Spin-polarized electrons in a Landau level at ν = 3/7 with V₁, V₃ and V₅ repulsion: bounds in the thermodynamic limit

Spin-polarized electrons are restricted to a Landau level of the infinite plane, at filling ν = 3/7. Pairs of relative angular momentum m have the energies V₁ = 1, V₃ = 0.4 and V₅ = 0.1, and the others none. The magnetic length is 1. Bound e, the least energy per particle of a translation-invariant state.

Bounds are rounded outwards (lower ones down, upper ones up). Gaps come from the printed numbers.

Uniform Hartree–Fock has e₀ = 2ν Σ V_m = 9/7. Fourier components b_G of the local filling add Σ b_G² U(G)/(2ν), where U = 4 Σ V_m L_m(G²) exp(−G²/2) = (6 − (54/5) G² + (22/5) G⁴ − (14/15) G⁶ + (1/12) G⁸ − (1/300) G¹⁰) exp(−G²/2). These periodic states (the crystals are triangular), averaged over translations, bound e from above. Each shows its first shells with |b_G| > 0.002, with U at the unrounded G, and r collects the other shells and the rounding.
Stripes of wave number 1.4, G ≈ 1.40, 2.80, 4.20: e₀ + (7/6)·[2·0.310²·(−1.561) + 2·0.069²·(−0.831) + 2·0.083²·(−0.231) + r] ≤ 0.922, with r ≈ −0.0007.
Electron crystal, G ≈ 1.76, 3.05, 3.53: e₀ + (7/6)·[6·0.196²·(−1.326) + 6·0.046²·(−0.697) + 6·0.013²·(−0.481) + r] ≤ 0.918, with r ≈ −0.0006.
Two-electron bubbles, G ≈ 1.25, 2.16, 2.49: e₀ + (7/6)·[6·0.178²·(−1.474) + 6·0.022²·(−1.095) + 6·0.051²·(−0.974) + r] ≤ 0.917, with r ≈ −0.018.
Three-electron bubbles, G ≈ 1.02, 1.76, 2.04: e₀ + (7/6)·[6·0.174²·(−0.842) + 6·0.030²·(−1.326) + 6·0.054²·(−1.147) + r] ≤ 1.055, with r ≈ −0.018.

The pair projector on m has the Fourier transform 4π L_m(q²) exp(−q²/2), with Laguerre's L_m. A positive-definite interaction costs at least its Hartree energy less its self-energy, which for that projector is ν − (−1)^m per particle. Pairs with even m don't occur, so their energies can be changed freely, and the others can be lowered. So use any pair energies w_m with w_m ≤ V_m for odd m and P(x) = Σ w_m L_m(x) ≥ 0 for x = q² ≥ 0. Then e ≥ −(4/7) Σ_even w_m + (10/7) Σ_odd w_m.
With w₀, …, w₄ = 1.87, 1, 0.75, 0.4, 0.2, Σ w_m L_m(x) = 4.22 − 4.5 x + 3.15 x²/2! − 1.2 x³/3! + 0.2 x⁴/4!. An exact root count shows P ≥ 0, with local minima of 0.0013 at q ≈ 1.53 and 0.0013 at q ≈ 3.11. So e ≥ (−4/7)·2.82 + (10/7)·1.4 ≥ 0.388.
With w₀, …, w₆ = 1.624, 1, 0.658, 0.4, 0.23, 0.1, 0.05, Σ w_m L_m(x) = 4.062 − 5.236 x + 4.988 x²/2! − 3.32 x³/3! + 1.48 x⁴/4! − 0.4 x⁵/5! + 0.05 x⁶/6!. An exact root count shows P ≥ 0, with local minima of 0.0012 at q ≈ 1.51, 0.017 at q ≈ 2.72 and 0.35 at q ≈ 3.76. So e ≥ (−4/7)·2.562 + (10/7)·1.5 ≥ 0.678.

The table gives the best such bound, with w_m to six places, as more m are used, so its rows are separate certificates that can beat the more coarsely rounded working above. It also describes the dual optimum (uncertified): the rings where P = 0, which carry all its structure factor, and its pairs per particle in each channel, which would be 6/7 without correlations.
m ≤ | e ≥ | gap | first rings, q | pairs, m = 1, 3, … | time
0 | 0.000 | 249% | – | – | 7 ms
2 | 0.000 | 249% | – | – | 0.1 s
4 | 0.389 | 143% | 1.53, 3.11 | 0.39, 0 | 0.5 s
6 | 0.681 | 64% | 1.51, 2.73, 3.78 | 0.35, 0.43, 1.63 | 0.3 s
8 | 0.681 | 64% | 1.51, 2.73, 3.78 | 0.34, 0.44, 1.62, 2.45 | 0.3 s
12 | 0.689 | 62% | 1.49, 2.79, 3.50 | 0.39, 0.20, 2.15, 1.56 | 0.2 s
20 | 0.689 | 62% | 1.49, 2.83, 3.43 | 0.41, 0.12, 2.26, 1.45 | 0.6 s
32 | 0.689 | 62% | 1.49, 2.83, 3.37 | 0.41, 0.13, 2.26, 1.44 | 2 s
So 0.689 ≤ e ≤ 0.917, with the lower bound from the row m ≤ 12, whose own certificate isn't printed. Gaps are shares of e₀ − 0.917 ≈ 0.369, and include the trial state's error.

Other fillings, with m ≤ 20:
ν | e ≥ | e ≤ | best state tried
1/6 | 0.000 | 0.026 | electron crystal
1/4 | 0.029 | 0.210 | electron crystal
1/3 | 0.313 | 0.525 | electron crystal
2/5 | 0.575 | 0.801 | electron crystal
1/2 | 0.976 | 1.170 | two-electron bubbles